Positive operators on two qubits: is AB + BA ≥ 0?

X, Y, Z are Pauli matrices, and a string is a product of them. Show that A and B are nonnegative, and decide whether AB + BA ≥ 0, as it would be for numbers.
  (a) A = 5 + X₁X₂ + 4Y₁Y₂; B = 5 − 2X₁X₂ + 4Z₁X₂ + Z₂
  (b) A = 5 − X₁X₂ − 4Y₁Y₂; B = 6 − 3X₁X₂ − 2Z₁X₂ − 4Z₂
  (c) A = 6 + 3X₁X₂ − 3Y₁Y₂; B = 4 + 3X₁X₂ − Z₁X₂ + Z₂
  (d) A = 5 + X₁X₂ − 4Y₁Y₂; B = 5 + 3X₁X₂ − Z₁X₂ − 3Z₂

Bounds are rounded outwards (lower ones down, upper ones up).

(a) A sum Σ aP of mutually anticommuting strings squares to Σ a², so it is at least −√(Σ a²). Splitting the terms into such groups,
  X₁X₂ + 4Y₁Y₂ ≥ −5 (term by term)
and A ≥ 0. Likewise
  −2X₁X₂ + 4Z₁X₂ + Z₂ ≥ −√(4 + 16 + 1) = −√21
and B ≥ 5 − √21 ≥ 0.41. If A and B commuted, that would settle it. But AB − BA = −8iY₁ − 2iX₁Y₂ + 8iY₁X₂.

Anticommuting pairs drop out of the symmetric product: AB + BA = 46 − 10X₁X₂ + 16Z₁Z₂ + 32X₁Z₂ + 40Y₁Y₂ + 40Z₁X₂ + 10Z₂. The question is whether M = AB + BA = 46 + 2H is nonnegative, where H = −5X₁X₂ + 8Z₁Z₂ + 16X₁Z₂ + 20Y₁Y₂ + 20Z₁X₂ + 5Z₂.

Take the state (unnormalized, with Z = 1 on ↑):
  3|↑↑⟩ − 7|↑↓⟩ + 3|↓↑⟩ + |↓↓⟩ on sites 1 and 2, with ⟨Z₂⟩ = −8/17, ⟨X₁X₂⟩ = −9/17, ⟨X₁Z₂⟩ = 8/17, ⟨Y₁Y₂⟩ = ⟨Z₁X₂⟩ = ⟨Z₁Z₂⟩ = −12/17
This gives ⟨H⟩ = −5·(−9/17) + 8·(−12/17) + 16·(8/17) + 20·(−12/17) + 20·(−12/17) + 5·(−8/17) = −443/17 ≤ −26.0588. Then ⟨M⟩ = 46 + 2·(−443/17) = −104/17 ≤ −6.1176, so the inequality is false. M's least eigenvalue (uncertified) is about −6.238.

(b) Grouping the terms,
  −X₁X₂ − 4Y₁Y₂ ≥ −5 (term by term)
and A ≥ 0. Likewise
  −3X₁X₂ − 2Z₁X₂ − 4Z₂ ≥ −√(9 + 4 + 16) = −√29
and B ≥ 6 − √29 ≥ 0.61. But AB − BA = −4iY₁ − 8iX₁Y₂ + 32iY₁X₂.

Now AB + BA = 66 − 42X₁X₂ − 24Z₁Z₂ + 16X₁Z₂ − 48Y₁Y₂ − 20Z₁X₂ − 40Z₂. The question is whether M = AB + BA = 66 + 2H is nonnegative, where H = −21X₁X₂ − 12Z₁Z₂ + 8X₁Z₂ − 24Y₁Y₂ − 10Z₁X₂ − 20Z₂.

Take the state:
  2|↑↑⟩ − 4|↑↓⟩ − 7|↓↑⟩ + |↓↓⟩ on sites 1 and 2, with ⟨Z₂⟩ = 18/35, ⟨X₁X₂⟩ = 6/7, ⟨X₁Z₂⟩ = −2/7, ⟨Y₁Y₂⟩ = 26/35, ⟨Z₁X₂⟩ = −1/35, ⟨Z₁Z₂⟩ = −6/7
This gives ⟨H⟩ = −21·(6/7) − 12·(−6/7) + 8·(−2/7) − 24·(26/35) − 10·(−1/35) − 20·(18/35) = −1324/35 ≤ −37.8285. Then ⟨M⟩ = 66 + 2·(−1324/35) = −338/35 ≤ −9.6571, so the inequality is false. M's least eigenvalue is about −9.821.

(c) Grouping the terms,
  3X₁X₂ − 3Y₁Y₂ ≥ −6 (term by term)
and A ≥ 0. Likewise
  3X₁X₂ − Z₁X₂ + Z₂ ≥ −√(9 + 1 + 1) = −√11
and B ≥ 4 − √11 ≥ 0.68. But AB − BA = 6iY₁ − 6iX₁Y₂ − 6iY₁X₂.

Now AB + BA = 66 + 60X₁X₂ + 18Z₁Z₂ + 6X₁Z₂ − 24Y₁Y₂ − 12Z₁X₂ + 12Z₂. The question is whether M = AB + BA = 66 + 6H is nonnegative, where H = 10X₁X₂ + 3Z₁Z₂ + X₁Z₂ − 4Y₁Y₂ − 2Z₁X₂ + 2Z₂.

Take the state:
  6|↑↑⟩ + |↓↑⟩ − 7|↓↓⟩ on sites 1 and 2, with ⟨Z₂⟩ = −6/43, ⟨X₁X₂⟩ = −42/43, ⟨X₁Z₂⟩ = 6/43, ⟨Y₁Y₂⟩ = ⟨Z₁Z₂⟩ = 42/43, ⟨Z₁X₂⟩ = 7/43
This gives ⟨H⟩ = 10·(−42/43) + 3·(42/43) + 6/43 − 4·(42/43) − 2·(7/43) + 2·(−6/43) = −482/43 ≤ −11.2093. Then ⟨M⟩ = 66 + 6·(−482/43) = −54/43 ≤ −1.2558, so the inequality is false. M's least eigenvalue is about −1.292.

(d) Grouping the terms,
  X₁X₂ − 4Y₁Y₂ ≥ −5 (term by term)
and A ≥ 0. Likewise
  3X₁X₂ − Z₁X₂ − 3Z₂ ≥ −√(9 + 1 + 9) = −√19
and B ≥ 5 − √19 ≥ 0.64. But AB − BA = 2iY₁ + 6iX₁Y₂ + 24iY₁X₂.

Now AB + BA = 56 + 40X₁X₂ + 24Z₁Z₂ + 8X₁Z₂ − 40Y₁Y₂ − 10Z₁X₂ − 30Z₂. The question is whether M = AB + BA = 56 + 2H is nonnegative, where H = 20X₁X₂ + 12Z₁Z₂ + 4X₁Z₂ − 20Y₁Y₂ − 5Z₁X₂ − 15Z₂.

Take the state:
  3|↑↑⟩ − 2|↓↓⟩ on sites 1 and 2, with ⟨Z₂⟩ = 5/13, ⟨X₁X₂⟩ = −12/13, ⟨X₁Z₂⟩ = ⟨Z₁X₂⟩ = 0, ⟨Y₁Y₂⟩ = 12/13, ⟨Z₁Z₂⟩ = 1
This gives ⟨H⟩ = 20·(−12/13) + 12 − 20·(12/13) − 15·(5/13) = −399/13 ≤ −30.6923. Then ⟨M⟩ = 56 + 2·(−399/13) = −70/13 ≤ −5.3846, so the inequality is false. M's least eigenvalue is about −5.768.